A sum of squares for a multi-spin Ising model in a transverse field on a graph of five sites and seven bonds

Each site has a spin ½ with Pauli matrices X, Y, Z, and a string is a product of these. Enclose the lowest eigenvalue E₀ of
  (a) H = Z₁Z₂Z₃Z₅ + Z₁Z₂Z₄Z₅ + Z₁Z₃Z₄ + Z₃Z₄Z₅ − X₁ − 5X₂ − 2X₃ − 2X₄ − X₅
  (b) H = −3Z₁Z₂Z₃Z₅ − 3Z₁Z₂Z₄Z₅ − 3Z₁Z₃Z₄ − 3Z₃Z₄Z₅ − 3X₁ − 2X₂ − 4X₃ − 4X₄ − 3X₅

Bounds are rounded outwards (lower ones down, upper ones up). Unless stated otherwise, percentages come from the rounded numbers as printed.

(a) Giving each term its own lowest eigenvalue, E₀ ≥ −15. The aim is to write the energy as a constant plus squares A†A, whose means cannot be negative. H is unchanged by the site permutations (1 5) and (3 4). Average the ground state over the group that these generate, and write ≃ between operators that then have equal means. Then H ≃ 2Z₁Z₂Z₃Z₅ + 2Z₁Z₃Z₄ − 2X₁ − 5X₂ − 4X₃. In A†A, two strings with real coefficients leave a cross term only if they commute, and a relative factor i reverses that. Take
  A₁ = 8 + Z₁Z₂Z₃Z₅ + 2Z₃Z₄Z₅ − 8X₅ − Z₁Z₅
    A₁² = 134 + 16Z₁Z₂Z₃Z₅ + 32Z₃Z₄Z₅ − 128X₅ − 16Z₁Z₅ + 4Z₁Z₂Z₄ − 2Z₂Z₃ − 4Z₁Z₃Z₄ ≃ 134 + 16Z₁Z₂Z₃Z₅ + 28Z₁Z₃Z₄ − 128X₁ − 16Z₁Z₅ + 4Z₁Z₂Z₃ − 2Z₂Z₃
  A₂ = 2 + 10Z₁Z₃Z₄ − 9iZ₁Y₃Z₄ + 2Z₁Z₅ + 2Z₂Z₄Z₅
    A₂†A₂ = 193 + 40Z₁Z₃Z₄ + 8Z₁Z₅ + 8Z₂Z₄Z₅ − 180X₃ + 40Z₃Z₄Z₅ + 40Z₁Z₂Z₃Z₅ + 8Z₁Z₂Z₄ ≃ 193 + 80Z₁Z₃Z₄ + 8Z₁Z₅ + 16Z₁Z₂Z₃ − 180X₃ + 40Z₁Z₂Z₃Z₅
  A₃ = 10Z₂ − 10iY₂ − Z₁Z₃ + 2Z₁Z₄Z₅
    A₃†A₃ = 205 − 200X₂ − 20Z₁Z₂Z₃ + 40Z₁Z₂Z₄Z₅ − 4Z₃Z₄Z₅ ≃ 205 − 200X₂ − 20Z₁Z₂Z₃ + 40Z₁Z₂Z₃Z₅ − 4Z₁Z₃Z₄
Let W = A₁² + 2A₂†A₂ + 2A₃†A₃, and compare it with the energy term by term:
operator | coefficient in W | in 90H
Z₁Z₂Z₃Z₅ | 16 + 2·40 + 2·40 = 176 | 180
Z₁Z₃Z₄ | 28 + 2·80 + 2·(−4) = 180 | 180
X₁ | −128 | −180
X₂ | 2·(−200) = −400 | −450
X₃ | 2·(−180) = −360 | −360
Z₁Z₅ | −16 + 2·8 = 0 | 0
Z₁Z₂Z₃ | 4 + 2·16 + 2·(−20) = −4 | 0
Z₂Z₃ | −2 | 0
1 | 134 + 2·193 + 2·205 = 930 | 0
So 90H ≃ W − 930 + 4Z₁Z₂Z₃Z₅ − 52X₁ − 50X₂ + 4Z₁Z₂Z₃ + 2Z₂Z₃. As ⟨W⟩ ≥ 0 and no string's mean exceeds 1 in size, E₀ ≥ (−930 − 4 − 52 − 50 − 4 − 2)/90 = −521/45 ≥ −11.5778.

For an upper bound, start from the state with X₁ = X₂ = X₃ = X₄ = X₅ = 1. With c = cos θ and s = sin θ, U = exp(iθG/2) has U†PU = cP + i·sPG if P anticommutes with G. Apply U in turn for
  G = Y₁Z₃Z₄, c₁ = 40/41, s₁ = −9/41
  G = Z₃Z₄Y₅, c₂ = 40/41, s₂ = −9/41
Only products of the fixed strings have nonzero means in the starting state, so ⟨Z₁Z₂Z₃Z₅⟩ = ⟨Z₁Z₂Z₄Z₅⟩ = 0, ⟨Z₁Z₃Z₄⟩ = s₁ = −9/41, ⟨Z₃Z₄Z₅⟩ = s₂ = −9/41, ⟨X₁⟩ = c₁ = 40/41, ⟨X₂⟩ = 1, ⟨X₃⟩ = ⟨X₄⟩ = c₁c₂ = 1600/1681, ⟨X₅⟩ = c₂ = 40/41. This gives ⟨H⟩ = −9/41 − 9/41 − 40/41 − 5 − 2·(1600/1681) − 2·(1600/1681) − 40/41 ≤ −11.1975.

Hence −11.5778 ≤ E₀ ≤ −11.1975, a gap of 3.4% of the trial energy's depth below the spectrum's mean (at 0). Numerically (uncertified) E₀ ≈ −11.3216, so the lower bound has 67% of the slack. Of the unrounded lower bound's slack in the ground state, in shares rounded to add up, the squares in turn hold 6%, 13%, 27%, and the leftover terms 54%.

(b) Term by term, E₀ ≥ −28. Average as before. Then H ≃ −6Z₁Z₂Z₃Z₅ − 6Z₁Z₃Z₄ − 6X₁ − 2X₂ − 8X₃. Take
  A₁ = 2 − 6Z₃Z₄Z₅ + 5iZ₃Y₄Z₅ + iZ₁Z₂Z₃Y₅ + 2Z₁Z₂Z₃
    A₁†A₁ = 70 − 24Z₃Z₄Z₅ + 8Z₁Z₂Z₃ − 60X₄ − 12Z₁Z₂Z₄X₅ − 24Z₁Z₂Z₄Z₅ ≃ 70 − 24Z₁Z₃Z₄ + 8Z₁Z₂Z₃ − 60X₃ − 12Z₁Z₂Z₃X₅ − 24Z₁Z₂Z₃Z₅
  A₂ = 2 − 2X₂ − Z₁Z₂Z₃
    A₂² = 9 − 8X₂ − 4Z₁Z₂Z₃
  A₃ = 2Z₃Z₄Z₅ − X₅ − 2iZ₃Z₄Y₅ − Z₁Z₂Z₃
    A₃†A₃ = 10 − 8X₅ − 4Z₁Z₂Z₄Z₅ − 4Z₃Z₄Z₅ + 2Z₁Z₂Z₃X₅ ≃ 10 − 8X₁ − 4Z₁Z₂Z₃Z₅ − 4Z₁Z₃Z₄ + 2Z₁Z₂Z₃X₅
Let W = A₁†A₁ + 2A₂² + 6A₃†A₃:
operator | in W | in 8H
Z₁Z₂Z₃Z₅ | −24 + 6·(−4) = −48 | −48
Z₁Z₃Z₄ | −24 + 6·(−4) = −48 | −48
X₁ | 6·(−8) = −48 | −48
X₂ | 2·(−8) = −16 | −16
X₃ | −60 | −64
Z₁Z₂Z₃ | 8 + 2·(−4) = 0 | 0
Z₁Z₂Z₃X₅ | −12 + 6·2 = 0 | 0
1 | 70 + 2·9 + 6·10 = 148 | 0
So 8H ≃ W − 148 − 4X₃. Thus E₀ ≥ (−148 − 4)/8 = −19.

For an upper bound, start from the state with X₁ = X₂ = X₃ = X₄ = X₅ = 1. Apply U in turn for
  G = Z₃Z₄Y₅, c₁ = 24/25, s₁ = 7/25
  G = Y₁Z₃Z₄, c₂ = 24/25, s₂ = 7/25
  G = Z₁Y₂Z₃Z₅, c₃ = 24/25, s₃ = 7/25
  G = Z₁Y₂Z₄Z₅, c₄ = 24/25, s₄ = 7/25
Then ⟨Z₁Z₂Z₃Z₅⟩ = s₃c₄ = 168/625, ⟨Z₁Z₂Z₄Z₅⟩ = c₃s₄ = 168/625, ⟨Z₁Z₃Z₄⟩ = s₂ = 7/25, ⟨Z₃Z₄Z₅⟩ = s₁ = 7/25, ⟨X₁⟩ = c₂c₃c₄ = 13824/15625, ⟨X₂⟩ = c₃c₄ = 576/625, ⟨X₃⟩ = c₁c₂c₃ = 13824/15625, ⟨X₄⟩ = c₁c₂c₄ = 13824/15625, ⟨X₅⟩ = c₁c₃c₄ = 13824/15625. This gives ⟨H⟩ = −3·(168/625) − 3·(168/625) − 3·(7/25) − 3·(7/25) − 3·(13824/15625) − 2·(576/625) − 4·(13824/15625) − 4·(13824/15625) − 3·(13824/15625) ≤ −17.5223.

Hence −19 ≤ E₀ ≤ −17.5223, a gap of 8.4% of the trial energy's depth below the spectrum's mean (at 0). Numerically E₀ ≈ −17.7780, so the lower bound has 83% of the slack. The squares hold 34%, 20%, 40%, and the leftover terms 6%.